Do 5pσ and 6gσ cross in BLi⁷⁺?

An electron in ℝ³ has H = −½Δ − 5/r_A − 3/r_B in atomic units, with A and B fixed R apart. In ξ = (r_A+r_B)/R and η = (r_B−r_A)/R, the level 5pσ has axial angular momentum m = 0, 3 nodes in ξ and one node in η, and 6gσ has m = 0, one node in ξ and 4 nodes in η (the names are those of the united atom). Are their energies E(R) ever equal?

Bounds are rounded outwards (lower ones down, upper ones up). The column "apart by at least" and the percentage come from the printed bounds.

5pσ starts from charge 8's 5p as −32/25 − (128/125)R². 4sσ and 5pσ never cross, so at large R they end at −25/32 (n = 4 on A) and −1/2 (n = 5 on A), 5pσ with parabolic numbers n₁ = 3, n₂ = 1. There it is about −1/2 − 3/R + 9/R².
6gσ starts from charge 8's 6g as −8/9 − 0.01283R². 2sσ, 3pσ, 4dσ, 5fσ and 6gσ never cross, so at large R they end at −25/8 (n = 2 on A), −25/18 (n = 3 on A), −9/8 (n = 2 on B), −25/32 (n = 4 on A) and −1/2 (n = 3 on B) (in a tie B's state is lower, as it feels the larger neighbour), 6gσ with parabolic numbers n₁ = 1, n₂ = 1. There it is about −1/2 − 5/R.
These series put 5pσ lower at small R and 6gσ lower at large R.

With E = −2p²/R², 2r_Ar_B(H−E) is the sum of X = −∂(ξ²−1)∂ + p²(ξ²−1) − 8Rξ on ξ > 1 and Y = −∂(1−η²)∂ + p²(1−η²) − 2Rη on |η| < 1. 5pσ pairs X's fourth eigenvalue α with Y's second β, and 6gσ the second with the fifth. As α + β grows with p and vanishes at the level, a level is above a trial energy exactly when its α + β > 0 there. On Laguerre and Legendre series, X and Y are diagonal plus a sum of squares. Dropping the squares beyond a cut gives exact floors under α and β, and zeroing the coefficients beyond it gives ceilings.
At R = 2 and p = 1.45, 5pσ has α ≤ −5 and β ≤ 4, so α + β ≤ −1; 6gσ has α ≥ −20 and β ≥ 21, so α + β ≥ 1. So 5pσ < −2(1.45/2)² < 6gσ.
At R = 3 and p = 2.15, 5pσ has α ≥ −5.3 and β ≥ 5.8, so α + β ≥ 0.5; 6gσ has α ≤ −23.5 and β ≤ 22.6, so α + β ≤ −0.9. So 6gσ < −2(2.15/3)² < 5pσ.
Hence they cross between 2 and 3. At 3, cuts at N Laguerre and L Legendre terms give:
N | L | 6gσ | 5pσ | apart by at least | time
5 | 6 | [−1.172, −1.073] | [−1.010, −1.006] | 0.063 | 6 ms
5 | 8 | [−1.0845, −1.0836] | [−1.0089, −1.0067] | 0.0747 | 5 ms

Bisecting [2, 3], with cuts that enclose each level to 1/30 of their difference before rounding:
R | 5pσ | 6gσ | lower | N, L (each the larger of the two levels')
2.5 | [−1.062, −1.060] | [−1.011, −1.009] | 5pσ | 5, 8
2.8 | [−1.029, −1.028] | [−1.055, −1.053] | 6gσ | 6, 8
2.6 | [−1.051, −1.050] | [−1.025, −1.023] | 5pσ | 6, 8
2.7 | [−1.03925, −1.03923] | [−1.03884, −1.03882] | 5pσ | 7, 9
2.75 | [−1.035, −1.033] | [−1.047, −1.046] | 6gσ | 6, 9
2.72 | [−1.0372, −1.0370] | [−1.0419, −1.0417] | 6gσ | 6, 9
2.71 | [−1.0382, −1.0381] | [−1.0404, −1.0403] | 6gσ | 6, 9
2.705 | [−1.03872, −1.03868] | [−1.03959, −1.03957] | 6gσ | 6, 9
A crossing lies in [2.7, 2.705], a range of 0.19%. The product RE falls as R grows, by the virial theorem, so the energy there is between 2.705×(−1.0388)/2.7 ≥ −1.0408 and 2.7×(−1.0392)/2.705 ≤ −1.0372, using long cuts for 5pσ's floor at 2.705 and its ceiling at 2.7.

There, uncertified, 5pσ has kinetic energy 0.749, ⟨ξ⟩ = 2.47 and ⟨η⟩ = −0.06 in its eigenfunctions of X and Y, and 6gσ has 1.444, 1.99 and −0.07, so the slopes differ by 0.695/2.70 ≈ 0.26. Both have m = 0, yet the non-crossing rule fails, because α is a further conserved quantity: about −5.24 for 5pσ and −22.1 for 6gσ.

Since RE falls, on a stretch [x, y] the difference 5pσ − 6gσ is at least (y × 5pσ's floor at y − x × 6gσ's ceiling at x)/y:
on [4.4, 6], (4.4×1.19 − 6×0.83)/6 ≥ 0.0426;
on [3.61, 4.4], (3.61×1.15 − 4.4×0.91)/4.4 ≥ 0.0335;
on [3.22, 3.61], (3.22×1.11 − 3.61×0.96)/3.61 ≥ 0.0300;
on [3.01, 3.22], (3.01×1.08 − 3.22×0.99)/3.22 ≥ 0.0195;
on [3, 3.01], (3×1.083 − 3.01×1.008)/3.01 ≥ 0.0714.
That excludes a crossing from 3 to 6.